Density-matrix bounds for singlet BiF as its bond stretches, (10e, 7o)

The bond length is set to r = 1.7, 2.04, 2.4, 3 and 3.5 Å. At each point H is the Coulomb Hamiltonian of 10 electrons in the 7 natural orbitals of a ¹A₁ CASSCF/def2-SVP (core potential on Bi) solution, with 11 inner orbitals (6 a₁, 1 a₂, 2 b₁, 2 b₂) kept full. This finite model is defined by its integrals in double precision, and its lower bounds say nothing about the continuum.

Orbitals at 2.04 Å (C2v labels; main atomic weights):
1 (a₁): Bi 6sσ
2 (b₁), 3 (b₂): F 2pπ
4 (a₁): σ; F 2p 79%, Bi 6p 17%
5 (b₁), 6 (b₂): Bi 6pπ
7 (a₁): σ*; Bi 6p 60%, F 2p 13%, non-valence 21%

E(r) is H's lowest singlet eigenvalue, in millihartree (mEh) from −312.864 hartree. The correlation energy will mean its depth below the restricted Hartree–Fock solution of H that is reached from Φ, the closed-shell determinant of these orbitals with most weight in that state. How do the lower bounds hold up along this path, and do MP2 or coupled cluster fall below them?

Energy bounds are rounded outwards (lower ones down, upper ones up), and MP2, CCSD and CCSD(T) energies towards E. The bounds' gaps, and the percentages that follow, come from the printed numbers.

⟨H⟩ is linear in the one- and two-electron density matrices (the moments), so its minimum under conditions that every state obeys is a lower bound, here certified in interval arithmetic. The minimizing moments are called the optimum. With annihilators a, occupations n = a†a and their total N, ⟨B†B⟩ ≥ 0 for any linear combination B of monomials aa (D), a†a† (Q) or a†a (G). For aaa (T1) or a†aa (T2), the three-electron terms cancel in ⟨B†B + BB†⟩ ≥ 0. The moments are spin-invariant, and obey the sum rules ⟨X(N − 10)⟩ = ⟨XS_z⟩ = 0 for X = 1 or a†a.

Full CI gives the trial state Ψ (¹A₁), which is numerically exact, so the gaps below are the lower bounds' own slack.
r | natural occupations | weight of Φ | correlation energy | E ≤
1.7 Å | 2.00 2.00 2.00 1.98 1.11 0.90 0.02 | 0.55 | 43.4 | 34.110
2.04 Å | 2.00 1.99 1.99 1.96 1.01 1.01 0.04 | 0.49 | 50.3 | −52.562
2.4 Å | 2.00 1.99 1.99 1.92 1.01 1.01 0.08 | 0.48 | 60.6 | −26.671
3 Å | 2.00 1.98 1.98 1.68 1.02 1.02 0.33 | 0.41 | 102 | 29.543
3.5 Å | 2.00 1.99 1.99 1.36 1.10 0.92 0.64 | 0.37 | 152 | 47.064

Lower bounds, with each gap as a share of the correlation energy:
r | DQ | DQG | DQG+T1 | DQG+T1+T2
1.7 Å | −24.7 (136%) | 33.213 (2.1%) | 33.389 (1.7%) | 34.066 (0.10%)
2.04 Å | −143.4 (181%) | −53.661 (2.2%) | −53.327 (1.5%) | −52.596 (0.068%)
2.4 Å | −151.9 (207%) | −27.806 (1.9%) | −27.479 (1.3%) | −26.690 (0.031%)
3 Å | −201 (226%) | 28.809 (0.72%) | 29.065 (0.47%) | 29.536 (0.0069%)
3.5 Å | −223 (178%) | 46.543 (0.34%) | 46.877 (0.12%) | 47.042 (0.014%)
mean seconds | 0.04 | 0.09 | 0.2 | 0.8

Next is the DQG optimum, uncertified. An eigenvalue is the least value of a condition's mean square over B with coefficients of norm 1 (– if above −10⁻⁵). At every point another singlet is so close that the optimum may resemble a mixture of states.
r | DQG gap | largest difference from Ψ's occupations | T1 eigenvalue | T2 eigenvalue | gap closed by T1
1.7 Å | 0.897 | 0.017 | −0.00051 | −0.0010 | 20%
2.04 Å | 1.099 | 0.0017 | −0.0014 | −0.0022 | 30%
2.4 Å | 1.135 | 0.0026 | −0.0030 | −0.0047 | 29%
3 Å | 0.734 | 0.0043 | −0.015 | −0.021 | 35%
3.5 Å | 0.521 | 0.049 | −0.035 | −0.063 | 64%

At 2.04 Å, Ψ has the leading weights |2222020⟩ 0.488, |2222200⟩ 0.488, |2220202⟩ 0.0065 (digits are occupations of that point's natural orbitals, in order). The DQG optimum violates T2, for example on orbitals 4 [σ] and 7 [σ*]. For B = a†₇↓a₇↑a₄↑ (braces are anticommutators), {B†, B} = n₄↑n₇↑(1−n₇↓) + (1−n₄↑)(1−n₇↑)n₇↓ = n₇↓ + n₄↑n₇↑ − n₄↑n₇↓ − n₇↑n₇↓ has the mean 0.0001 in Ψ, but −0.0004 in that optimum. Alone, this inequality gives E ≥ −53.567, closing 8.6% of the gap.

That optimum also violates T1, for example on orbitals 1 [Bi 6sσ], 4 [σ] and 7 [σ*]. Take B₁ = a₇↑a₁↓a₁↑ and B₂ = a₇↑a₄↓a₄↑.
rounded mean of | Ψ | DQG
{B₁†, B₁} = n₁↑n₁↓n₇↑ + (1−n₁↑)(1−n₁↓)(1−n₇↑) = 1 − n₁↑ − n₁↓ − n₇↑ + n₁↑n₁↓ + n₁↑n₇↑ + n₁↓n₇↑ | 0.0178 | 0.0174
{B₂†, B₂} = n₄↑n₄↓n₇↑ + (1−n₄↑)(1−n₄↓)(1−n₇↑) | 0.0009 | 0.0004
{B₁†, B₂} = [n₇↑ + (1−n₇↑)]a†₁↑a†₁↓a₄↓a₄↑ = a†₁↑a†₁↓a₄↓a₄↑ | 0.0025 | 0.0037
In the last column the cross term's size exceeds the Cauchy–Schwarz limit √(0.0174×0.0004) = 0.0026. For B = B₁ − 4B₂, ⟨B†B + BB†⟩ = 0.0174 + 16×0.0004 − 8×0.0037 = −0.0058, against 0.0122 in Ψ. Alone, this 2×2 block gives E ≥ −53.613, closing 4.4% of the gap.

At 2.4 Å, where the DQG gap is largest in mEh, Ψ has the leading weights |2222020⟩ 0.477, |2222200⟩ 0.477, |2220202⟩ 0.015. The DQG optimum violates T2, for example on orbitals 4 [σ] and 7 [σ*]. For B = a†₇↓a₇↑a₄↑, {B†, B} = n₄↑n₇↑(1−n₇↓) + (1−n₄↑)(1−n₇↑)n₇↓ = n₇↓ + n₄↑n₇↑ − n₄↑n₇↓ − n₇↑n₇↓ has the mean 0.0001 in Ψ, but −0.0006 in that optimum. Alone, this inequality gives E ≥ −27.732, closing 6.5% of the gap.

That optimum also violates T1, for example on orbitals 1 [Bi 6sσ], 4 [σ] and 7 [σ*]. Take B₁ = a₇↑a₁↓a₁↑ and B₂ = a₇↑a₄↓a₄↑.
rounded mean of | Ψ | DQG
{B₁†, B₁} = n₁↑n₁↓n₇↑ + (1−n₁↑)(1−n₁↓)(1−n₇↑) = 1 − n₁↑ − n₁↓ − n₇↑ + n₁↑n₁↓ + n₁↑n₇↑ + n₁↓n₇↑ | 0.0383 | 0.0376
{B₂†, B₂} = n₄↑n₄↓n₇↑ + (1−n₄↑)(1−n₄↓)(1−n₇↑) | 0.0013 | 0.0004
{B₁†, B₂} = [n₇↑ + (1−n₇↑)]a†₁↑a†₁↓a₄↓a₄↑ = a†₁↑a†₁↓a₄↓a₄↑ | 0.0046 | 0.0066
In the last column the cross term's size exceeds the Cauchy–Schwarz limit √(0.0376×0.0004) = 0.0039. For B = B₁ − 4B₂, ⟨B†B + BB†⟩ = 0.0376 + 16×0.0004 − 8×0.0066 = −0.0088, against 0.0223 in Ψ. Alone, this 2×2 block gives E ≥ −27.774, closing 2.8% of the gap.

At 3.5 Å, Ψ has the leading weights |2222200⟩ 0.366, |2222020⟩ 0.305, |2220202⟩ 0.168. The DQG optimum violates T1, for example on orbitals 4 [σ] and 7 [σ*]. For B = a₇↑a₄↓a₄↑, {B†, B} = n₄↑n₄↓n₇↑ + (1−n₄↑)(1−n₄↓)(1−n₇↑) = 1 − n₄↑ − n₄↓ − n₇↑ + n₄↑n₄↓ + n₄↑n₇↑ + n₄↓n₇↑ has the mean 0.002 in Ψ, but −0.013 in that optimum. Alone, this inequality, the better of two tried, gives E ≥ 46.565, closing 4.2% of the gap.

MP2, CCSD (iterated from the CISD amplitudes) and CCSD(T) are floating-point values for the same H, on the restricted Hartree–Fock solution that Φ relaxes to. A value below a lower bound is marked with the first rung that shows it. Unmarked values lie above E.
r | HOMO–LUMO gap (hartree) | MP2 | CCSD | CCSD(T)
1.7 Å | 0.23 | 54.0 | 37.4 | 34.34
2.04 Å | 0.23 | −28.5 | −48.1 | −51.92
2.4 Å | 0.23 | 2.7 | −21.5 | −25.28
3 Å | 0.23 | 79.5 | 32.7 | 30.82
3.5 Å | 0.23 | 116.0 | 47.51 | 46.886 < DQG+T1+T2
CCSD(T) is below this H's exact energy at 3.5 Å, by at least 47.042 − 46.886 = 0.156 mEh (0.10% of the correlation energy).

One point's lower bound and another's upper bound enclose E(3.5 Å) − E(2.04 Å), which the trial energies put at 99.626.
conditions | at least | at most | width over that
DQG | 46.543 − (−52.562) = 99.105 | 47.064 − (−53.661) = 100.725 | 1.6%
DQG+T1 | 46.877 − (−52.562) = 99.439 | 47.064 − (−53.327) = 100.391 | 0.96%
DQG+T1+T2 | 47.042 − (−52.562) = 99.604 | 47.064 − (−52.596) = 99.66 | 0.056%
DQG proves that 2.04 Å is the lowest of these points in this orbital space, whereas DQ cannot rule out 2.4 Å, 3 Å or 3.5 Å.